Weighted Anderson clusters for the spin-(1, 2) Heisenberg zigzag ladder with unequal legs

Each cell n ∈ ℤ has spins aₙ and bₙ of lengths 1 and 2 (ħ = 1), and

H = Σₙ [aₙ·bₙ + bₙ·aₙ₊₁ + 0.5 aₙ·aₙ₊₁ + 0.75 bₙ·bₙ₊₁].

Bound the ground-state energy per cell, e, by sharing each coupling among its copies in a finite cluster, equally and then optimally.

Gaps come from the printed, rounded bounds.

If the translates of K add up to H, then e is at least K's lowest level. All bounds are verified and rounded outwards. On the consecutive sites a₁, b₁, a₂, b₂ (written a₁…b₂), equal shares give

K = (1/2) (a₁·b₁ + a₂·b₂ + a₁·a₂) + b₁·a₂ + (3/4) b₁·b₂.

The lowest sectors of K begin at −5.5 for total spin 0 (3 multiplets), −6.20505 for 1 (7), −6.115 for 2 (9) and −3.997 for 3 (8). So e ≥ −6.206.

The lowest multiplet has ⟨a₁·b₁⟩ = −1.54 and ⟨a₂·b₂⟩ = −0.12. To first order, moving part of a positive coupling to a copy with a higher mean raises the level. Optimizing and rounding gives

K = 0.25 a₁·b₁ + 0.75 a₂·b₂ + b₁·a₂ + 0.5 a₁·a₂ + 0.75 b₁·b₂.

The lowest sectors of K begin at −5.5 for total spin 0, −5.9604 for 1, −5.392 for 2 and −3.779 for 3. So e ≥ −5.961. This cluster's −5.948 in the table below uses the shares before rounding.

Matrix-product states of bond dimension χ give e ≤ −4.430 (χ = 2), −4.714 (χ = 4), −4.862 (χ = 8), −4.972 (χ = 16), −5.009 (χ = 32) and −5.019 (χ = 48). For 5 of the 8 clusters tried, picked by their results, the table has the lower bound with equal shares, that level's total spin, and the bound with optimized shares. A gap is the distance to −5.019 as a fraction of |e| ≈ 5.019.

cluster | spins | states | equal shares | total spin | gap | optimized | gap | time
a₁…b₂ | 4 | 225 | −6.206 | 1 | 24% | −5.948 | 19% | 0.03 s
b₁…b₃ | 5 | 1125 | −5.566 | 1 | 11% | −5.358 | 6.8% | 0.03 s
a₁…b₃ | 6 | 3375 | −5.847 | 1 | 16% | −5.299 | 5.6% | 0.1 s
a₁…a₄ | 7 | 10125 | −6.226 | 0 | 24% | −5.295 | 5.5% | 0.4 s
b₁…b₄ | 7 | 16875 | −5.379 | 1 | 7.2% | −5.215 | 3.9% | 0.7 s

So −5.215 ≤ e ≤ −5.019. The lower bound comes from the row b₁…b₄, by a separate certificate that is not printed. Optimized, b₁…b₃ already beats the −5.379 of seven spins with equal shares. The cluster a₁…a₄, which cuts b₀·a₁, a₀·a₁, b₀·b₁ on the left and a₄·b₄, a₄·a₅, b₃·b₄ on the right, leaves an optimized gap of 0.276, which is 1.4 times the 0.196 of b₁…b₄, which cuts a₁·b₁, a₁·a₂, b₀·b₁ on the left and b₄·a₅, a₄·a₅, b₄·b₅ on the right. On a₁…b₃ optimizing gains 0.548. With the rest kept equal, reweighting aₙ·bₙ and bₙ·aₙ₊₁ alone recovers 97% of the unrounded gain; aₙ·aₙ₊₁ alone, 35%; bₙ·bₙ₊₁ alone, 2% (separate gains need not add up).

On b₁…b₄, the rounded shares below, listed from left to right, prove e ≥ −5.216. This cluster's −5.215 in the table above uses the shares before rounding. At the optimum, some state of the lowest level gives all copies of a term one mean. The means are uncertified.

term | copies' means at equal shares | new shares | common mean at the optimum | trial state
aₙ·bₙ | 0.01, −0.85, −1.84 | 0.32, 0.48, 0.2 | −0.806 | −0.963
bₙ·aₙ₊₁ | −1.84, −0.85, 0.01 | 0.2, 0.48, 0.32 | −0.806 | −0.963
aₙ·aₙ₊₁ | −1.14, −1.14 | 0.25, 0.25 | −1.026 | −0.735
bₙ·bₙ₊₁ | −4.15, −3.79, −4.15 | 0.18, 0.39, 0.18 | −4.120 | −3.635

Periodic rings have the uncertified energies per cell −5.0325 for 3 cells (inside [−5.215, −5.019]) and −4.8569 for 4 (above).

With coupling J on bₙ·bₙ₊₁, the cluster a₁…b₂ has these rounded best shares. The upper bounds use χ ≤ 16.

J | equal-share bound | shares of aₙ·bₙ | e ≥ | e ≤
0.375 | −4.550 | 0.25, 0.75 | −4.213 | −3.913
1.125 | −8.179 | 0.2, 0.8 | −7.854 | −6.466
1.5 | −10.240 | 0, 1 | −10 | −8.120
2.25 | −14.506 | 0, 1 | −14.5 | −11.564